Two qubits with antisymmetric exchange, and two modes with transverse coupling

With Pauli matrices X, Y, Z and untruncated oscillators a and b, in units of a's quantum,
H = 0.5Z₁ + Z₂ − 0.25(X₁Z₂ − Z₁X₂) + a†a + b†b + (0.4X₁ + 0.2X₂)(a + a†) + 0.5X₂(b + b†).
Bound the ground energy E from below, by sums of squares and by constraints on the ground state's moments.

Bounds are rounded outwards (lower ones down, upper ones up). Gaps and percentages come from the printed numbers, unless stated otherwise.

H is real. A Ritz state with up to 8 quanta gives E ≤ −1.78639184, which is S ≈ 0.197 below the uncoupled level at −1.5898. Dropping the squares A†A with A = 0.4X₁ + 0.2X₂ + a and A†A with A = 0.5X₂ + b leaves −0.45 + 0.5Z₁ + Z₂ − 0.16X₁X₂ − 0.25(X₁Z₂ − Z₁X₂), so E ≥ −2.0479, a gap of 1.3 S.

Any other squares A†A may be dropped too, if what remains acts on the qubits alone. Letting A combine a, a†, b, b† and qubit operators of the same symmetry gives −1.7959, closing 96% of that gap. Further terms in A, the best pair first, with the runners-up in brackets:
Z₂b and Z₂b†: −1.7913, 98% closed (in their place, the pair with Z₁a would reach about −1.7927 and that with X₁Z₂b −1.7933).
Z₁a and Z₁a†: −1.7882, 99% closed (in their place, the pair with Z₁Z₂a would reach about −1.7888 and that with X₂a −1.7897).

Pruned and rounded, such a certificate is H = R + Σ Qᵢⱼvᵢ†vⱼ, with Q positive semidefinite and given by its lower triangle:
v = (X₁, iY₁, Z₁, X₂, iY₂, a, a†, b, Z₂b, Z₂b†),
Q = [0.268; −0.196, 0.198; −0.063, 0.071, 0.05; 0.056, −0.05, 0.068, 0.389; −0.058, 0.081, −0.048, −0.408, 0.493; 0.329, −0.082, 0.021, 0.14, −0.072, 0.956; 0.071, −0.082, −0.021, 0.06, −0.072, 0, 0.044; 0, 0, 0, 0, 0, 0, 0, 0.002; 0.016, 0.026, 0.022, −0.138, 0.362, 0.029, 0.002, 0, 0.94; −0.016, 0.026, −0.022, −0.138, 0.138, −0.002, −0.029, 0, 0, 0.058].
Expanding reproduces H's terms with oscillators, for example:
X₁a: 0.329 + 0.071 = 0.4
X₂a: 0.14 + 0.06 = 0.2
X₂b: 0.362 + 0.138 = 0.5
a†a: 0.956 + 0.044 = 1
b†b: 0.002 + 0.94 + 0.058 = 1
iY₁a: 0.082 − 0.082 = 0
Z₁a: 0.021 − 0.021 = 0
iY₂a: 0.072 − 0.072 = 0
iY₂b: 0.138 − 0.138 = 0
X₁Z₂b: 0.016 − 0.016 = 0
What remains is R = −1.5 − 0.142X₁ + 0.108Z₁ + 0.184Z₂ − 0.112X₁X₂ − 0.25X₁Z₂ − 0.162Y₁Y₂ + 0.114Z₁X₂, whose lowest eigenvalue gives E ≥ −1.839. This short version closes 80% of the first gap.

Allowing every A that is linear in the oscillators is the same as minimizing ⟨H⟩ over moments of degree 2 with all ⟨A†A⟩ ≥ 0, and gives −1.78658. An eigenstate also has ⟨[H, O]⟩ = 0, which that optimum violates. Of the most violated cases, these four gain most, with shares from unrounded bounds:
[H, X₁b²] = −X₁X₂b − 2X₁b² + iY₁b² + 0.5iY₁X₂b² has the mean 0.0050. Imposed alone, it closes 2.3% of what is left.
[H, X₁X₂b²] = −X₁b + 0.5i(Y₁b² − Y₂b²) − 2X₁X₂b² + 2iX₁Y₂b² + iY₁X₂b² has the mean 0.0063. Imposed alone, it closes 1.9% of what is left.
[H, X₁X₂ab] = −0.5X₁a − 0.2X₁b − 0.4X₂b + 0.5i(Y₁ab − Y₂ab) − 2X₁X₂ab + 2iX₁Y₂ab + iY₁X₂ab has the mean −0.0023. Imposed alone, it closes under 1% of what is left.
[H, X₁X₂b] = −0.5X₁ + 0.5i(Y₁b − Y₂b) − X₁X₂b + 2iX₁Y₂b + iY₁X₂b has the mean −0.0018. Imposed alone, it closes under 1% of what is left.
A ground state has ⟨O†[H, O]⟩ ≥ 0 as well, since O cannot lower its energy. The cases that limit the fourth moments are
O = a²: ⟨0.8X₁a†²a + 0.4X₂a†²a + 2a†²a²⟩ ≤ 0.
O = ab: ⟨0.5X₂a†b†a + 0.4X₁a†b†b + 0.2X₂a†b†b + 2a†b†ab⟩ ≤ 0.
O = b²: ⟨X₂b†²b + 2b†²b²⟩ ≤ 0.

In the table O runs over the products whose commutator fits the degree, and ⟨Oᵢ†[H, Oⱼ]⟩ is a positive matrix.
constraints | moments | lower bound | gap/S | time
degree 2: squares | 125 | −1.78658 | 9.6e-4 | 20 ms
and [H, O] | 125 | −1.786476 | 4.3e-4 | 30 ms
and O†[H, O] | 125 | −1.786471 | 4.0e-4 | 80 ms
degree 4: squares alone | 571 | −1.78658 | 9.6e-4 | 0.7 s
and O†[H, O] for O = a², ab, b² | 571 | −1.7863938 | 9.9e-6 | 0.9 s
and [H, O] | 571 | −1.7863929 | 5.4e-6 | 1 s
and O†[H, O] | 571 | −1.78639185* | 5.1e-8 | 4 s
*Proved, but the solver was too inaccurate to tell whether these constraints give more.
Squares of degree 4 alone gain nothing, as their quartic terms cannot cancel. The solver's residuals are bounded with the ground state's ‖aᵏψ‖ ≤ 0.6ᵏ and ‖bᵏψ‖ ≤ 0.5ᵏ, which follow from taking those powers for O. Maximizing ⟨H⟩ under the last row's constraints gives E ≤ −1.7863918 with no trial state.

With ⟨H⟩ held below the Ritz bound, the sixth row encloses these moments of the equal mixture of ground states:
moment | first row's optimum (uncertified) | proved
⟨Z₁⟩ | −0.805 | [−0.8047, −0.8046]
⟨Z₂⟩ | −0.900 | [−0.9002, −0.9001]
⟨X₁Z₂⟩ | 0.451 | [0.4517, 0.4518]
⟨Z₁X₂⟩ | −0.250 | [−0.2504, −0.2503]
⟨X₁a⟩ | −0.246 | [−0.2454, −0.2453]
⟨X₂a⟩ | −0.090 | [−0.0896, −0.0895]
⟨X₂b⟩ | −0.196 | [−0.1948, −0.1947]
⟨a²⟩ | 0.116 | [0.1160, 0.1161]
⟨a†a⟩ | 0.072 | [0.0716, 0.0717]